A moment hierarchy for spins 1/2 on an 18-site fragment of the honeycomb lattice

All 18 sites have spin s = 1/2. H = Σ J Sᵢ·Sⱼ over 17 bonds:
J = 1 on 1–2, 2–5, 3–4, 3–8, 5–6, 6–9, 7–8, 7–10, 9–10, 9–12, 10–13, 11–12, 11–16, 13–14, 14–17, 15–16, 17–18
It has 262,144 states and 8 site symmetries. Enclose its ground-state energy E₀.

Bounds are rounded outwards (lower ones down, upper ones up). Gaps and percentages come from the printed bounds.

Luttinger–Tisza. As a matrix, J + diag(μ) ⪰ 0 for μ = 1 on {1,4,15,18}, 2 on {2,3,5,6,7,8,11,12,13,14,16,17} and 3 on {9,10}. Then H + ½Σ μSᵢ² is a sum of squares, and E₀ ≥ −½Σ μ s(s+1) = −½(4×1×0.75 + 12×2×0.75 + 2×3×0.75) ≥ −12.7500. With s² instead, unentangled states have ⟨H⟩ ≥ −4.2500.

Or split H into solvable pieces and their symmetry images, and add up the minima. S(A) sums the spins on the sites A:
  S₂·S(1,5) ≥ −(1/2)×(1 + 1) = −1; likewise S₃·S(4,8), S₁₆·S(11,15) and S₁₇·S(14,18)
  S₆·S(5,9) ≥ −(1/2)×(1 + 1) = −1; likewise S₇·S(8,10), S₁₂·S(9,11) and S₁₃·S(10,14)
  S₉·S₁₀ ≥ −(1/2)×(1/2 + 1) = −0.75
So E₀ ≥ −4×1 − 4×1 − 0.75 = −8.75. Luttinger–Tisza's optimum would make S₂·S(1,5) ≈ −1.50, below its minimum.

Singlets on 1–2, 3–4, 5–6, 7–8, 9–10, 11–12, 13–14, 15–16, 17–18 give E₀ ≤ −9×0.75 = −6.75.

Matrix-product states of spin 0 keeping 10 and 30 multiplets (0.4 s) certify E₀ ≤ −7.7646 and −7.7646. From below, minimize ⟨H⟩ over moments that obey ⟨O†O⟩ ≥ 0 for O in a growing span of operators, and two commutator conditions that any ground state meets. Quadratics are Sᵢ·Sⱼ, Sᵢ×Sⱼ and the symmetric traceless tensors SᵢᵃSⱼᵇ. Gaps are relative to the best trial energy, −7.7646:
  the identity and the 18 spins, which is Luttinger–Tisza with the best μ (35 moments, <0.1 s): E₀ ≥ −12.7500, gap 64%
  + quadratics on the 17 bonds (110 moments, <0.1 s): E₀ ≥ −7.9009, gap 1.8%
  + quadratics on 35 pairs within distance 2 (295 moments, 0.1 s): E₀ ≥ −7.8743, gap 1.4%
  + quadratics on all 153 pairs (1429 moments, 3 s): E₀ ≥ −7.7859, gap 0.27%
  + ⟨[H, Sᵢ·Sⱼ×Sₖ]⟩ = 0 (1429 moments, 4 s): E₀ ≥ −7.7742, gap 0.12%
  + ⟨[O†, [H, O]]⟩ ≥ 0 (1429 moments, 8 s): E₀ ≥ −7.7730, gap 0.11%
  + Sᵢ(Sⱼ·Sₖ) and Sᵢ·Sⱼ×Sₖ on connected sites (1685 moments, 11 s): E₀ ≥ −7.7665, gap 0.024%
So −0.43148 ≤ E₀/18 ≤ −0.43136. Entanglement gains at least −4.25 + 7.7646 = 3.5146, and the enclosure's width, 0.0019, is 0.054% of that.

The quadratics gain 4.9641 in reaching −7.7859. That bound falls to −7.8157 (under 1% of the gain lost) without Sᵢ·Sⱼ, falls to −7.8005 (under 1% of the gain lost) without Sᵢ×Sⱼ and falls to −7.7922 (under 1% of the gain lost) without the tensors.

Uncertified mean ⟨Sᵢ·Sⱼ⟩ in the last relaxation (trial state in brackets), for 37 of the 153 pairs:
  distance 1: −0.658 (−0.657) on 4 pairs like 1–2, −0.288 (−0.289) on 4 pairs like 2–5, −0.581 (−0.580) on 4 pairs like 5–6, −0.305 (−0.306) on 4 pairs like 6–9, −0.440 (−0.436) on 9–10
  distance 2: 0.197 (0.197) on 4 pairs like 1–5, 0.168 (0.168) on 4 pairs like 2–6
  distance 3: −0.223 (−0.222) on 4 pairs like 1–6
  distance 4: 0.105 (0.105) on 4 pairs like 1–9
  distance 5: −0.109 (−0.110) on 4 pairs like 1–10
The pieces' gap of 13% arises as the trial state's unrounded correlations give S₂·S(1,5) ≈ −0.95 against −1, S₆·S(5,9) ≈ −0.89 against −1 and S₉·S₁₀ ≈ −0.44 against −0.75.

With ⟨H⟩ at most the trial energy, quadratics and commutators certify that in any ground state ⟨Sᵢ·Sⱼ⟩, averaged over the 4 pairs like 2–5, is in [−0.294, −0.283], below the unentangled limit −0.25. Likewise S(S+1) ≤ 0.2, so the total spin is 0. As no loop is frustrated, Lieb–Mattis agrees.